Three qubits on a triangle with XY exchange, and one mode with transverse coupling

With Pauli matrices X, Y, Z and an untruncated oscillator a, in units of a's quantum,
H = 0.5(Z₁ + Z₂) + Z₃ + 0.5(X₁X₂ + Y₁Y₂ + X₁X₃ + Y₁Y₃ + X₂X₃ + Y₂Y₃) + a†a + 0.4(X₁ − X₂ + X₃)(a + a†).
Bound the ground energy E from below, by sums of squares and by constraints on the ground state's moments.

Bounds are rounded outwards (lower ones down, upper ones up). Gaps and percentages come from the printed numbers, unless stated otherwise.

H is real and commutes with Z₁Z₂Z₃(−1)^(a†a). A Ritz state with up to 12 quanta gives E ≤ −2.71682194, which is S ≈ 0.717 below the uncoupled level at −2.000. Dropping the square A†A with A = 0.4(X₁ − X₂ + X₃) + a leaves −0.48 + 0.5(Z₁ + Z₂) + Z₃ + 0.82(X₁X₂ + X₂X₃) + 0.5(Y₁Y₂ + Y₁Y₃ + Y₂Y₃) + 0.18X₁X₃, so E ≥ −2.9786, a gap of 0.37 S.

Any other squares A†A may be dropped too, if what remains acts on the qubits alone. Letting A combine a, a† and qubit operators of the same symmetry gives −2.7478, closing 88% of that gap. Further terms in A, the best pair first, with the runners-up in brackets:
Z₁Z₂a and Z₁Z₂a†: −2.7255, 97% closed (in their place, the pair with Y₁Y₂a would reach about −2.7257 and that with Y₁Y₂Z₃a −2.7276).
X₁X₃a and X₁X₃a†: −2.7205, 99% closed (in their place, the pair with iY₁Z₂X₃a would reach about −2.7205 and that with X₂X₃a −2.7205).
iX₁Y₃a and iX₁Y₃a†: −2.7192, 99% closed (in their place, the pair with iX₂Y₃a would reach about −2.7195 and that with Y₁Z₂Y₃a −2.7195).
iZ₁Y₂X₃a and iZ₁Y₂X₃a†: −2.7183, 99% closed (in their place, the pair with Z₁Y₂Y₃a would reach about −2.7184 and that with iY₁Z₂X₃a −2.7184).
Z₃a and Z₃a†: −2.71718, 99.9% closed (in their place, the pair with Z₁Y₂Y₃a would reach about −2.71780 and that with X₁X₂Z₃a −2.71783).

Pruned and rounded, such a certificate is H = R + Σ Qᵢⱼvᵢ†vⱼ, with Q positive semidefinite and given by its lower triangle:
v = (X₁, iY₁, X₂, X₃, iY₃, iY₁Z₂, Z₁X₂, X₂Z₃, iX₁X₂Y₃, a, a†),
Q = [0.189; −0.082, 0.124; −0.177, 0.123, 0.2; 0.163, −0.137, −0.202, 0.222; −0.056, 0.076, 0.078, −0.083, 0.05; −0.063, 0.082, 0.085, −0.09, 0.052, 0.059; −0.009, 0.102, 0.059, −0.081, 0.061, 0.065, 0.113; −0.042, 0.074, 0.051, −0.042, 0.051, 0.057, 0.066, 0.092; 0.069, −0.091, −0.094, 0.099, −0.058, −0.063, −0.072, −0.063, 0.072; 0.357, −0.08, −0.333, 0.327, −0.051, −0.055, 0.072, 0.062, 0.061, 0.941; 0.043, −0.08, −0.067, 0.073, −0.051, −0.055, −0.072, −0.062, 0.061, 0, 0.059].
Expanding reproduces H's terms with oscillators, here up to adjoints:
X₁a: 0.357 + 0.043 = 0.4
X₂a: −0.333 − 0.067 = −0.4
X₃a: 0.327 + 0.073 = 0.4
a†a: 0.941 + 0.059 = 1
iY₁a: 0.08 − 0.08 = 0
iY₃a: 0.051 − 0.051 = 0
iY₁Z₂a: 0.055 − 0.055 = 0
Z₁X₂a: 0.072 − 0.072 = 0
X₂Z₃a: 0.062 − 0.062 = 0
iX₁X₂Y₃a: −0.061 + 0.061 = 0
What remains is R = −1.18 + 0.218Z₁ + 0.336Z₂ + 0.732Z₃ + 0.766X₁X₂ + 0.33Y₁Y₂ − 0.126Z₁Z₂ + 0.3X₁X₃ + 0.204Y₁Y₃ − 0.132Z₁Z₃ + 0.802X₂X₃ + 0.5Y₂Y₃ + 0.282X₁X₂Z₃ − 0.114Y₁Y₂Z₃ − 0.104Y₁Z₂Y₃ + 0.162Z₁X₂X₃ + 0.126Z₁Y₂Y₃, whose lowest eigenvalue gives E ≥ −2.818. This short version closes 61% of the first gap.

Allowing every A that is linear in the oscillator is the same as minimizing ⟨H⟩ over moments of degree 2 with all ⟨A†A⟩ ≥ 0, and gives −2.71696. An eigenstate also has ⟨[H, O]⟩ = 0, which that optimum violates. Of the most violated cases, these four gain most, with shares from unrounded bounds:
[H, X₂X₃a²] = −0.8(X₂a − X₃a) − 0.8X₁X₂X₃a − 2X₂X₃a² + 2iX₂Y₃a² + iY₂X₃a² − i(Y₁X₂Z₃a² + Y₁Z₂X₃a²) has the mean 0.013. Imposed alone, it closes 8.1% of what is left.
[H, X₁X₂a²] = 0.8(X₁a − X₂a) − 0.8X₁X₂X₃a − 2X₁X₂a² + i(X₁Y₂a² + Y₁X₂a²) − i(X₁Z₂Y₃a² + Z₁X₂Y₃a²) has the mean −0.0091. Imposed alone, it closes 5.8% of what is left.
[H, X₁X₃a²] = −0.8(X₁a + X₃a) + 0.8X₁X₂X₃a − 2X₁X₃a² + 2iX₁Y₃a² + iY₁X₃a² − i(X₁Y₂Z₃a² + Z₁Y₂X₃a²) has the mean −0.011. Imposed alone, it closes 5.6% of what is left.
[H, X₂a] = 0.4 − 0.4(X₁X₂ + X₂X₃) − X₂a + iY₂a − i(Y₁Z₂a + Z₂Y₃a) has the mean −0.0022. Imposed alone, it closes 2.9% of what is left.
A ground state has ⟨O†[H, O]⟩ ≥ 0 as well, since O cannot lower its energy. One case limits the fourth moment:
O = a²: ⟨0.8(X₁a†²a − X₂a†²a + X₃a†²a) + 2a†²a²⟩ ≤ 0.

In the table O runs over the products whose commutator fits the degree, and ⟨Oᵢ†[H, Oⱼ]⟩ is a positive matrix. A row keeps the bound from a subset of its constraints if that came out higher.
constraints | moments | lower bound | gap/S | time
degree 2: squares | 103 | −2.71696 | 1.9e-4 | 30 ms
and [H, O] | 103 | −2.71682232 | 5.3e-7 | 40 ms
and O†[H, O] | 103 | −2.71682196 | 2.8e-8 | 0.3 s
degree 4: squares alone | 251 | −2.71696 | 1.9e-4 | 0.2 s
and O†[H, O] for O = a² | 251 | −2.716849 | 3.8e-5 | 0.2 s
and [H, O] | 251 | −2.71682196 | 2.8e-8 | 0.3 s
and O†[H, O] | 251 | −2.71682196* | 2.8e-8 | 4 s
*Proved, but the solver was too inaccurate to tell whether these constraints give more.
Squares of degree 4 alone gain nothing, as their quartic terms cannot cancel. The solver's residuals are bounded with the ground state's ‖aᵏψ‖ ≤ 1.2ᵏ, which follows from taking those powers for O. Maximizing ⟨H⟩ under the last row's constraints gives E ≤ −2.71662 with no trial state.

With ⟨H⟩ held below the Ritz bound, the sixth row encloses these moments of the equal mixture of ground states:
moment | first row's optimum (uncertified) | proved
⟨Z₁⟩ | −0.338 | [−0.3392, −0.3391]
⟨Z₂⟩ | −0.132 | [−0.1362, −0.1361]
⟨Z₃⟩ | −0.774 | [−0.7743, −0.7742]
⟨X₁X₂⟩ | −0.893 | [−0.8912, −0.8911]
⟨Y₁Y₂⟩ | −0.350 | [−0.3479, −0.3477]
⟨X₁X₃⟩ | 0.550 | [0.5488, 0.5489]
⟨Y₁Y₃⟩ | −0.020 | [−0.0219, −0.0218]
⟨X₂X₃⟩ | −0.547 | [−0.5448, −0.5447]
⟨Y₂Y₃⟩ | −0.139 | [−0.1372, −0.1371]